Cluster expansion of a lattice gas on the simple cubic lattice: how to share the energy among clusters

The infinite simple cubic lattice consists of the integer points (x, y, z), with metric R² = x² + y² + z². Each site has an occupation n = 0 or 1, and H = Σ V nᵢnⱼ + Σ W nᵢnⱼnₖ − Σ μ nᵢ, counting each pair once, with couplings labelled by symmetry class. W₁ acts on every image of the right triangle (0,0,0), (1,0,0), (0,1,0) (12 per site). W₂ acts on every image of the straight row (0,0,0), (1,0,0), (2,0,0) (3 per site).

class | R² | example | pairs per site
1 | 1 | (0,0,0) to (1,0,0) | 3
2 | 2 | (0,0,0) to (1,1,0) | 6

Bound the ground-state energy per site, E₀, for (V₁, V₂, W₁, W₂, μ) = (8, 1, −1, −1, 11), (4, −1, 1, 1, 31) and (8, 4, 1, −1, 72).

With spatial averages θ = ⟨n⟩, P = ⟨nᵢnⱼ⟩ and T = ⟨nᵢnⱼnₖ⟩, the energy per site is E = 3V₁P₁ + 6V₂P₂ + 12W₁T₁ + 3W₂T₂ − μθ. If a cluster's energy ε averages to E over its symmetry images, then E₀ ≥ min ε. Equal shares divide each coefficient by the number of such terms in the cluster. Optimized shares, from a linear program, move weight between terms that are congruent under the lattice's symmetries. Consistent marginals also allow differences of congruent products that are not in H, which average to zero too. Every bound is checked exactly on all states. The clusters need not be nested, and a site's letter also stands for its value.

sites | cluster | terms in θ, P₁, P₂, T₁, T₂ | states up to symmetry
7 | a (0,0,−1), b (0,−1,0), c (−1,0,0), d (0,0,0), e (1,0,0), f (0,1,0), g (0,0,1) | 7, 6, 12, 12, 3 | 20
10 | a (0,0,−1), b (1,0,−1), c (0,−1,0), d (1,−1,0), e (0,0,0), f (1,0,0), g (0,1,0), k (1,1,0), l (0,0,1), m (1,0,1) | 10, 13, 16, 24, 4 | 123
12 | a (0,0,0), b (1,0,0), c (2,0,0), d (0,1,0), e (1,1,0), f (2,1,0), g (0,0,1), k (1,0,1), l (2,0,1), m (0,1,1), o (1,1,1), p (2,1,1) | 12, 20, 22, 44, 4 | 378
13 | a (−1,0,−1), b (0,0,−1), c (0,1,−1), d (−1,−1,0), e (0,−1,0), f (−1,0,0), g (0,0,0), k (1,0,0), l (0,1,0), m (1,1,0), o (0,−1,1), p (0,0,1), r (1,0,1) | 13, 18, 24, 36, 3 | 828

The 7-site cluster can be checked by hand. The table below lists its states up to symmetry, with their sums of the terms in θ, P₁, P₂, T₁, T₂, and their energies.
For (8, 1, −1, −1, 11), equal shares for (θ, P₁, P₂, T₁, T₂) are (−11/7, 4, 1/2, −1, −1), which gives ε₁ ≥ −30/7. Adding (19/70)(a + b + c + e + f + g) − (57/35)d, which averages to 0, gives ε₁′ ≥ −16/5.
For (4, −1, 1, 1, 31), equal shares are (−31/7, 2, −1/2, 1, 1), which gives ε₂ ≥ −228/7. Adding (180/77)(a + b + c + e + f + g) − (1080/77)d, which averages to 0, gives ε₂′ ≥ −204/11.
For (8, 4, 1, −1, 72), equal shares are (−72/7, 4, 2, 1, −1), which gives ε₃ ≥ −264/7. Adding (97/70)(a + b + c + e + f + g) − (291/35)d, which averages to 0, gives ε₃′ ≥ −147/5.

abcdefg | sums of its terms | 14ε₁ | 10ε₁′ | 14ε₂ | 22ε₂′ | 7ε₃ | 10ε₃′
0000000 | 0, 0, 0, 0, 0 | 0 | 0 | 0 | 0 | 0 | 0
0000001 | 1, 0, 0, 0, 0 | −22 | −13 | −62 | −46 | −72 | −89
0000011 | 2, 0, 1, 0, 0 | −37 | −21 | −131 | −103 | −130 | −158
0000111 | 3, 0, 3, 0, 0 | −45 | −24 | −207 | −171 | −174 | −207
0001000 | 1, 0, 0, 0, 0 | −22 | −32 | −62 | −406 | −72 | −186
0001001 | 2, 1, 0, 0, 0 | 12 | −5 | −96 | −408 | −116 | −235
0001011 | 3, 2, 1, 1, 0 | 39 | 17 | −123 | −399 | −139 | −254
0001111 | 4, 3, 3, 3, 0 | 59 | 34 | −143 | −379 | −141 | −243
0010100 | 2, 0, 0, 0, 0 | −44 | −26 | −124 | −92 | −144 | −178
0010101 | 3, 0, 2, 0, 0 | −52 | −29 | −200 | −160 | −188 | −227
0010111 | 4, 0, 5, 0, 0 | −53 | −27 | −283 | −239 | −218 | −256
0011100 | 3, 2, 0, 0, 1 | 32 | 12 | −116 | −388 | −167 | −294
0011101 | 4, 3, 2, 2, 1 | 52 | 29 | −136 | −368 | −169 | −283
0011111 | 5, 4, 5, 5, 1 | 65 | 41 | −149 | −337 | −150 | −242
0110110 | 4, 0, 4, 0, 0 | −60 | −32 | −276 | −228 | −232 | −276
0110111 | 5, 0, 8, 0, 0 | −54 | −25 | −366 | −318 | −248 | −285
0111110 | 5, 4, 4, 4, 2 | 58 | 36 | −142 | −326 | −178 | −282
0111111 | 6, 5, 8, 8, 2 | 64 | 43 | −148 | −284 | −138 | −211
1110111 | 6, 0, 12, 0, 0 | −48 | −18 | −456 | −408 | −264 | −294
1111111 | 7, 6, 12, 12, 3 | 56 | 40 | −140 | −220 | −105 | −150

For (8, 1, −1, −1, 11), take particles only at (0,0,0), with periods (1,1,1), (1,−1,1), (−1,1,1) (4-site cell, space group Im-3m). Its moments (θ, P₁, P₂, T₁, T₂) are (1/4, 0, 0, 0, 0), so E₀ ≤ −11/4. The table gives a lowest state of each cluster under equal shares, and its lower bounds. Gaps, in brackets, are relative to the ordering energy (a uniformly random configuration’s energy minus this one’s), 1/8 + 11/4 = 23/8. Consistent marginals gain nothing over optimized shares on these clusters.

sites | lowest state | equal | optimized
7 | 0110110 | −30/7 (53%) | −16/5 (16%)
10 | 0110001001 | −22/5 (57%) | −11/4
12 | 000101101000 | −103/33 (13%) | −11/4
13 | 1011000001101 | −93/26 (29%) | −11/4

So E₀ = −11/4. On 7 sites equal shares pick 0110110, which, averaged over the cluster's symmetries, gives ⟨d⟩ = 0 but ⟨a⟩ = 2/3, although these are congruent.

For (4, −1, 1, 1, 31), take particles only where x + y + z ≡ 0 mod 2 (2-site cell, rock-salt order). Its moments are (1/2, 0, 1/2, 0, 0), so E₀ ≤ −37/2. Gaps, in brackets, are relative to the ordering energy, −97/8 + 37/2 = 51/8. Consistent marginals gain nothing over optimized shares on these clusters. An entry “same” repeats the bound to its left.

sites | lowest state | equal | optimized
7 | 1110111 | −228/7 (221%) | −204/11 (0.71%)
10 | 1111001111 | −1567/65 (88%) | −37/2
12 | 010101101010 | −37/2 | same
13 | 1111110111111 | −549/26 (41%) | −37/2

So E₀ = −37/2.

For (8, 4, 1, −1, 72), take particles only where y + z ≡ 0 mod 2 (2-site cell, space group P4/mmm). Its moments are (1/2, 1/6, 1/6, 0, 1/6), so E₀ ≤ −57/2. Gaps, in brackets, are relative to the ordering energy, −183/8 + 57/2 = 45/8. Consistent marginals gain nothing over optimized shares on these clusters.

sites | lowest state | equal | optimized
7 | 1110111 | −264/7 (164%) | −147/5 (16%)
10 | 1111001111 | −2484/65 (173%) | −57/2
12 | 101101101101 | −1752/55 (60%) | −57/2
13 | 0111010101110 | −1286/39 (80%) | −57/2

So E₀ = −57/2.

The linear programs for the two largest clusters took 0.2 s on 12 sites and 0.4 s on 13 sites.